Two electrons in BH₄⁷⁺, with neighbouring nuclei 0.4 bohr apart

Nuclei of charges 1, 1, 5, 1 and 1 are fixed in that order on a line, 0.4 bohr apart. In atomic units and in the continuum, an electron has h = −∇²/2 − Σ Zₖ/rₖ. Bound the lowest level E of H = h₁ + h₂ + 1/r₁₂.

Final and intermediate bounds are rounded outwards (lower ones down, upper ones up). Gaps come from the printed bounds.

1. The united atom. Sharing the kinetic energy and the repulsion as 1/9, 1/9, 5/9, 1/9, 1/9 makes H an average of ions of charge 9. Their bare ground state has ⟨r₁₂⟩ = 35/144, so Bazley's projection gives E ≥ −81 + min(144/35, 243/8) = −2691/35 ≥ −76.89.

2. The two lowest levels e₁ and e₂ of h. With K = (κ² − ∇²)/2, each 1/rₖ is K/κ on e^(−κrₖ) and at most K/(2κ) on its K-orthogonal complement (Coulomb Sturmians). In K's inner product their normalized overlap is S = (1 + κd)e^(−κd) at distance d. So h's nth level is at least −κ²/2 if Σ Zₖ + λₙ ≤ 2κ, where λₙ is the nth largest eigenvalue of SₖₗZₗ.
At κ = 7.07, S is at most 0.2264 (d = 0.4), 0.0233 (d = 0.8), 0.0020 (d = 1.2) and 0.0002 (d = 1.6), and λ₁ is at most the largest row sum with the weights 0.044, 0.28, 1, 0.28, 0.044:
nuclei 1 and 5: 1 + (0.28·0.2264 + 5·0.0233 + 0.28·0.0020 + 0.044·0.0002)/0.044 ≤ 5.102
nuclei 2 and 4: 1 + (5.044·0.2264 + 0.28·0.0233 + 0.044·0.0020)/0.28 ≤ 5.103
nucleus 3: 5 + 0.56·0.2264 + 0.088·0.0233 ≤ 5.129
As 9 + 5.129 ≤ 2·7.07, e₁ ≥ −7.07²/2 ≥ −25.00.
At κ = 5.24, S, rounded up by less than 0.001, is 0.381, 0.079, 0.014 and 0.003, and by interlacing λ₂ is at most the largest absolute row sum after removing nucleus 3:
nuclei 1 and 5: 1 + 0.381 + 0.014 + 0.003 = 1.398
nuclei 2 and 4: 1 + 0.381 + 0.079 + 0.014 = 1.474
As 9 + 1.474 ≤ 2·5.24, e₂ ≥ −13.73. Without repulsion, E ≥ −2·25.00 = −50.

3. Projecting on the unknown orbital. With Δ = e₂ − e₁, the dipole sum rule limits each coordinate's variance in h's ground state to 1/(2Δ), so ⟨r₁₂⟩ ≤ √(3/Δ) for two electrons in it. Bazley's bound 2e₁ + min(√(Δ/3), Δ) rises with both levels, so their lower bounds may stand in.
E ≥ −2·25.00 + min(√(11.27/3), 11.27) ≥ −48.07.

4. A trial state. Put both electrons in e^(−s) at nucleus 3, with s = 5r. Its kinetic energy is (1/2)·5², its self-repulsion is (5/8)·5, and its potential is 5·v(s), with v = 1/s − (1/s + 1)e^(−2s).
Charge 5 at the centre: v = 1.
Charge 2 at distance 0.4: s = 2 and v ≥ 0.47252.
Charge 2 at distance 0.8: s = 4 and v ≥ 0.24958.
So E ≤ 5² − 10·(5 + 2·0.47252 + 2·0.24958) + (5/8)·5 ≤ −36.31.

Result: −48.07 ≤ E ≤ −36.31. Relative to the trial state's total binding, 36.31, the gaps are 112% (united atom), 37.7% (no repulsion) and 32.4% (sum rule). A Gaussian basis gives e₁ ≈ −19.82 and e₂ ≈ −9.55 (uncertified), with which step 3 would give −37.79.

Second case. Nuclei of charges 1, 1, 5, 1 and 1 are fixed in that order on a line, 0.8 bohr apart.

1. The united atom. As in the last case.

2. The two lowest levels e₁ and e₂ of h.
At κ = 7.02, S is at most 0.0241 (d = 0.8), 0.0002 (d = 1.6), 0.0001 (d = 2.4) and 0.0001 (d = 3.2), and λ₁ is at most the largest row sum with the weights 0.01, 0.03, 1, 0.03, 0.01:
nuclei 1 and 5: 1 + (0.03·0.0241 + 5·0.0002 + 0.03·0.0001 + 0.01·0.0001)/0.01 ≤ 1.173
nuclei 2 and 4: 1 + (5.01·0.0241 + 0.03·0.0002 + 0.01·0.0001)/0.03 ≤ 5.025
nucleus 3: 5 + 0.06·0.0241 + 0.02·0.0002 ≤ 5.002
As 9 + 5.025 ≤ 2·7.02, e₁ ≥ −7.02²/2 ≥ −24.65.
At κ = 5.05, S, rounded up by less than 0.001, is 0.089, 0.003, 0.001 and 0.001, and by interlacing λ₂ is at most the largest absolute row sum after removing nucleus 3:
nuclei 1 and 5: 1 + 0.089 + 0.001 + 0.001 = 1.091
nuclei 2 and 4: 1 + 0.089 + 0.003 + 0.001 = 1.093
As 9 + 1.093 ≤ 2·5.05, e₂ ≥ −12.76. Without repulsion, E ≥ −2·24.65 = −49.3.

3. Projecting on the unknown orbital.
E ≥ −2·24.65 + min(√(11.89/3), 11.89) ≥ −47.31.

4. A trial state. Put both electrons in e^(−s) at nucleus 3, with s = 4.7r. Its kinetic energy is (1/2)·4.7², its self-repulsion is (5/8)·4.7, and its potential is 4.7·v(s), with v = 1/s − (1/s + 1)e^(−2s).
Charge 5 at the centre: v = 1.
Charge 2 at distance 0.8: s = 3.76 and v ≥ 0.26527.
Charge 2 at distance 1.6: s = 7.52 and v ≥ 0.13297.
So E ≤ 4.7² − 9.4·(5 + 2·0.26527 + 2·0.13297) + (5/8)·4.7 ≤ −29.45.

Result: −47.31 ≤ E ≤ −29.45. Relative to the trial state's total binding, 29.45, the gaps are 161% (united atom), 67.4% (no repulsion) and 60.6% (sum rule). A Gaussian basis gives e₁ ≈ −16.25 and e₂ ≈ −7.32 (uncertified), with which step 3 would give −30.77.